Gap of an XYZ ferromagnet at its factorizing field on the tetragonal lattice

Spins ½ sit on the tetragonal lattice (each site has 4 in-plane bonds and 2 interlayer bonds). H sums a term h over the bonds: P + 3Q on in-plane bonds and P + Q on interlayer bonds, where P projects on |↑↑⟩ − 3|↓↓⟩ and Q on the singlet. Bound the least nonzero level Δ in the limit of large tori.

All bounds are rounded outwards (lower ones down, upper ones up). The percentage width comes from the printed bounds.

In Pauli matrices, h = 1 − (9/10)XX′ − (3/5)YY′ − (1/2)ZZ′ − (1/5)(Z + Z′) on in-plane bonds and h = 1/2 − (2/5)XX′ − (1/10)YY′ − (1/5)(Z + Z′) on interlayer bonds. The two uniform products of |↑⟩ ± (√3/3)|↓⟩ have zero energy, and overlap by 1/2 per site.

Upper bounds. Call one ground state's spin 0 and the orthogonal spin 1. Then h on in-plane bonds gives 01 the energy 9/5 and 11 the energy 2/5, with amplitude −6/5 for 01 ↔ 10 and −√3/5 for 01 ↔ 11; h on interlayer bonds gives 01 the energy 4/5 and 11 the energy 2/5, with amplitude −1/5 for 01 ↔ 10 and −√3/5 for 01 ↔ 11. Waves of a few flips become orthogonal to both ground states on large tori. One flip spread evenly over all sites costs 4 × 3/5 + 2 × 3/5 = 18/5. The normalized uniform waves of one flip, two on in-plane bonds and two on interlayer bonds have the matrix [[18/5,−2√6/5,−2√3/5], [−2√6/5,72/5,0], [−2√3/5,0,82/5]], whose lowest level gives Δ ≤ 3.48. Bloch waves of all configurations within 1, 2, 3 moves of one flip (4, 28, 231 per cell, 0.1 s) give 3.48, 3.45, 3.44, and 97.6% of the best one's weight is on single flips. Allowing up to 4 moves gains nothing in the first 3 digits.

Lower bounds come from H² ≥ γH. In H², products of disjoint bonds are ≥ 0, and adjacent ones obey {h,h′} ≥ −c(h + h′), with c set by the worse parity sector of three spins:
in-plane then in-plane, on ↓↑↑, ↑↓↑, ↑↑↓, ↓↓↓: h + h′ = [[16,−15,0,−3], [−15,30,−15,0], [0,−15,16,−3], [−3,0,−3,18]]/10, {h,h′} = [[15,−120,117,−36], [−120,225,−120,45], [117,−120,15,−36], [−36,45,−36,81]]/50, c = 51/40
in-plane then interlayer, on ↓↑↑, ↑↓↑, ↑↑↓, ↓↓↓: h + h′ = [[16,−15,0,−3], [−15,20,−5,0], [0,−5,6,−3], [−3,0,−3,18]]/10, {h,h′} = [[15,−45,42,−36], [−45,75,−40,30], [42,−40,5,−21], [−36,30,−21,81]]/50, c = 0.6820 ≤ 0.682
interlayer then interlayer, on ↑↑↑, ↓↓↑, ↓↑↓, ↑↓↓: h + h′ = [[2,−3,0,−3], [−3,14,−5,0], [0,−5,10,−5], [−3,0,−5,14]]/10, {h,h′} = [[1,−9,15,−9], [−9,45,−35,17], [15,−35,25,−35], [−9,17,−35,45]]/50, c = 2/5
Also h ≤ h² ≤ 3h on in-plane bonds and h² = h on interlayer bonds. So the weakest bonds, the in-plane ones, are left with γ = 1 − 6 × 1.275 − 4 × 0.682 ≈ −9.4, which proves nothing.

Knabe's argument squares the star of bonds at each site, which counts each adjacent pair once and each h² twice. The star of 6 has gap ≥ 0.652. Then the weakest bonds, the in-plane ones, are left with γ = 0.652 + 0.652 − 3 ≈ −1.7, which proves nothing.
The squares of bonds have gap ≥ 0.913 (a root of 25x⁴ − 350x³ + 1568x² − 2648x + 1360) or ≥ 0.951 (a root of 25x³ − 350x² + 1168x − 816). Square each instead, correct the count of h², and pay c for the adjacent pairs left over. Then the weakest bonds, the in-plane ones, are left with γ = 2 × 0.913 + 2 × 0.951 − 9 − 2 × 1.275 ≈ −7.8, which proves nothing.

A semidefinite program instead splits H² − γH, sharing out its nearby products and each P and Q among clusters so that every cluster's operator is ≥ 0:
clusters added | shapes so far | unknown weights | Δ ≥ | seconds
three connected sites | 4 | 10 | fails (≈ −6.7) | 0.01
a site with its neighbours and all their mutual bonds | 5 | 18 | 0.223 | 0.1
loops of 4 sites | 7 | 29 | 0.633 | 0.1
all connected sets of 4 | 21 | 125 | 0.633 | 0.4
all connected sets of 5 | 80 | 839 | 1.00 | 3
two loops with a common bond, up to 7 sites | 85 | 918 | 1.83 | 3
Without the products of disjoint bonds, the last row would give 0.223.

So 1.83 ≤ Δ ≤ 3.44, a width of 47% of the upper bound.